One electron on the bare nuclei of C₄H₆O (SMILES C=C/C=C\O)

The 11 nuclei of C₄H₆O are fixed by this idealized Z-matrix, in bohr and degrees:
C1
C2 C1 2.55
C3 C2 2.75 C1 123
C4 C3 2.55 C2 127 C1 180
O5 C4 2.6 C3 127 C2 0
H6 C1 2.05 C2 122 C3 0
H7 C1 2.05 C2 121 C3 180
H8 C2 2.05 C1 118 H6 180
H9 C3 2.05 C2 116 C1 0
H10 C4 2.05 C3 122 C2 180
H11 O5 1.85 C4 109 C3 0
One nonrelativistic electron in ℝ³ has H = −½Δ − Σ Zᵢ/rᵢ in atomic units. We enclose the deepest levels of this ion, C₄H₆O³⁷⁺.

Bounds are rounded outwards (lower ones down, upper ones up). Percentages come from the printed numbers.

Near a nucleus Z, the other 10 attract by Φ + U₁ + U₂ + …, where the multipole Uₗ has the angular mean square (Mₗrˡ)²/(2l+1), so M₁ is the field. Its 1s level should be near e = −Z²/2 − Φ. Distances are shown rounded, but all sums use them unrounded.
C1: Φ = 6/2.55 + 6/4.66 + 6/7.04 + 8/8.31 + 2×1/2.05 + 1/3.95 + 1/5.05 + 1/8.69 + 1/7.45 ≈ 7.131, so e ≈ −25.131. The fields, 0.92 from C2, 0.28 from C3, 0.24 from H6, 0.24 from H7 and 6 more, combine to M₁ = 1.27; M₂ = 0.456 and M₃ = 0.213.
C2: Φ = 6/2.55 + 6/2.75 + 6/4.74 + 8/5.77 + 1/4.03 + 1/4.01 + 1/2.05 + 1/4.09 + 1/6.59 + 1/4.94 ≈ 8.770, so e ≈ −26.770. The fields, 0.92 from C1, 0.79 from C3, 0.27 from C4, 0.24 from O5 and 6 more, combine to M₁ = 0.683; M₂ = 0.549 and M₃ = 0.240.
C3: Φ = 6/4.66 + 6/2.75 + 6/2.55 + 8/4.61 + 1/5.17 + 1/6.52 + 1/4.15 + 1/2.05 + 1/4.03 + 1/4.75 ≈ 9.093, so e ≈ −27.093. The fields, 0.92 from C4, 0.79 from C2, 0.38 from O5, 0.28 from C1 and 6 more, combine to M₁ = 0.904; M₂ = 0.567 and M₃ = 0.245.
C4: Φ = 6/7.04 + 6/4.74 + 6/2.55 + 8/2.6 + 1/7.71 + 1/8.74 + 1/5.28 + 1/3.93 + 1/2.05 + 1/3.65 ≈ 8.996, so e ≈ −26.996. The fields, 1.2 from O5, 0.92 from C3, 0.27 from C2, 0.24 from H10 and 6 more, combine to M₁ = 1.12; M₂ = 0.615 and M₃ = 0.301.
O5: Φ = 6/8.31 + 6/5.77 + 6/4.61 + 6/2.6 + 1/9.46 + 1/9.63 + 1/5.32 + 1/6.38 + 1/3.84 + 1/1.85 ≈ 6.726, so e ≈ −38.726. The fields, 0.89 from C4, 0.29 from H11, 0.28 from C3, 0.18 from C2 and 6 more, combine to M₁ = 1.46; M₂ = 0.382 and M₃ = 0.185.

Cutting space into disjoint balls and their exterior, with Neumann conditions, lowers every level. For a nucleus alone in a ball of radius d, the slopes of hydrogen's regular s and p solutions at Zd give floors, in units of Z²: O (d = 1) has its first two levels above −0.501×64 and −0.159×64; C (d = 0.9) has its first two levels above −0.504×36 and −0.183×36; H (d = 0.6) has no level under −2.557. In O5's ball the others attract by at most Σ Z/(distance − 1) ≈ 6/7.31 + 6/4.77 + 6/3.61 + 6/1.6 + 1/8.46 + 1/8.63 + 1/4.32 + 1/5.38 + 1/2.84 + 1/0.85, which rounds up to 9.7. The exterior's potential is harmonic, so it is lowest on some ball's surface. For each ball, here are that attraction, the floors under its first two levels, and the floor under the potential on its surface.
ball | others | first | second | surface
C1 | 9.9 | −28.1 | −16.5 | −16.6
C2 | 12.4 | −30.6 | −19.0 | −19.1
C3 | 12.9 | −31.1 | −19.5 | −19.6
C4 | 13.0 | −31.2 | −19.6 | −19.7
O5 | 9.7 | −41.8 | −19.9 | −17.7
H11 (the worst H) | 13.0 | −15.6 | – | −14.7
So at most 5 levels lie under ρ = −19.9, set by O5's second level, and the ground energy is at least −41.8, against −722 for the united atom.

With that count, Temple's lower bound lies about σ²/(−19.9 − e) under the energy of a trial function with variance σ². A plain 1s has σ² ≈ M₁²/Z² + 9M₂²/2Z⁴ + 45M₃²/Z⁶. The factor 1 + Σ Uₗ(1/(lZ²) + r/((l+1)Z)), over l ≤ L, cancels those multipoles and gains about 9M₁²/4Z⁴ + 15M₂²/2Z⁶ + 525M₃²/8Z⁸.
C1: σ² ≈ 1.27²/36 + 0.456²/288 + 0.213²/1037 ≈ 0.046, and with every remainder bounded it is at most 0.046, costing 0.046/5.23 = 0.0088. Polarizing gains 0.0028 + 3.3×10⁻⁵ + 1.8×10⁻⁶, and leaves σ² ≤ 0.0012, 0.00016, 9.2×10⁻⁵ for L = 1, 2, 3.
C2: σ² ≈ 0.683²/36 + 0.549²/288 + 0.240²/1037 ≈ 0.014, and with every remainder bounded it is at most 0.015, costing 0.015/6.87 = 0.0022. Polarizing gains 0.00081 + 4.8×10⁻⁵ + 2.3×10⁻⁶, and leaves σ² ≤ 0.0012, 8.7×10⁻⁵, 1.6×10⁻⁵ for L = 1, 2, 3.
C3: σ² ≈ 0.904²/36 + 0.567²/288 + 0.245²/1037 ≈ 0.024, and with every remainder bounded it is at most 0.025, costing 0.025/7.19 = 0.0035. Polarizing gains 0.0014 + 5.2×10⁻⁵ + 2.3×10⁻⁶, and leaves σ² ≤ 0.0013, 0.00011, 2.8×10⁻⁵ for L = 1, 2, 3.
C4: σ² ≈ 1.12²/36 + 0.615²/288 + 0.301²/1037 ≈ 0.036, and with every remainder bounded it is at most 0.037, costing 0.037/7.10 = 0.0052. Polarizing gains 0.0022 + 6.1×10⁻⁵ + 3.5×10⁻⁶, and leaves σ² ≤ 0.0016, 0.00018, 5.7×10⁻⁵ for L = 1, 2, 3.
O5: σ² ≈ 1.46²/64 + 0.382²/910 + 0.185²/5825 ≈ 0.033, and with every remainder bounded it is at most 0.034, costing 0.034/18.8 = 0.0018. Polarizing gains 0.0012 + 4.2×10⁻⁶ + 1.3×10⁻⁷, and leaves σ² ≤ 0.00022, 1.9×10⁻⁵, 1.2×10⁻⁵ for L = 1, 2, 3.

Lehmann's method treats the 5 functions together: if (H−λ)(H−ρ) is negative on the span of m of them, m levels lie between λ and ρ. Terms between sites are bounded by Cauchy–Schwarz. This and Ritz's upper bounds take 0.6 s of interval arithmetic. The table has each level's enclosure without polarization, its widths before rounding as L grows, and the best enclosure.
level | near | L=0 | widths at L=1, 2, 3 | best | width/Φ
1 | O5 | [−38.7275, −38.7257] | 1×10⁻⁵, 9×10⁻⁷, 5×10⁻⁷ | [−38.7268912, −38.7268905] | 1×10⁻⁵%
2 | C3 | [−27.0963, −27.0928] | 0.0002, 3×10⁻⁵, 1×10⁻⁵ | [−27.09433, −27.09430] | 0.0003%
3 | C4 | [−27.0011, −26.9958] | 0.0002, 4×10⁻⁵, 2×10⁻⁵ | [−26.99813, −26.99810] | 0.0003%
4 | C2 | [−26.7718, −26.7696] | 0.0002, 1×10⁻⁵, 4×10⁻⁶ | [−26.770504, −26.770499] | 6×10⁻⁵%
5 | C1 | [−25.1398, −25.1310] | 0.0002, 3×10⁻⁵, 2×10⁻⁵ | [−25.13391, −25.13388] | 0.0004%

The C levels spread over at least 1.96, from C3 up to C1. To more digits C1's e is in [−25.1310420, −25.1310419], so level 5 lies between 0.00283 and 0.00287 below it. The balls' −41.8 was 7.9% too low.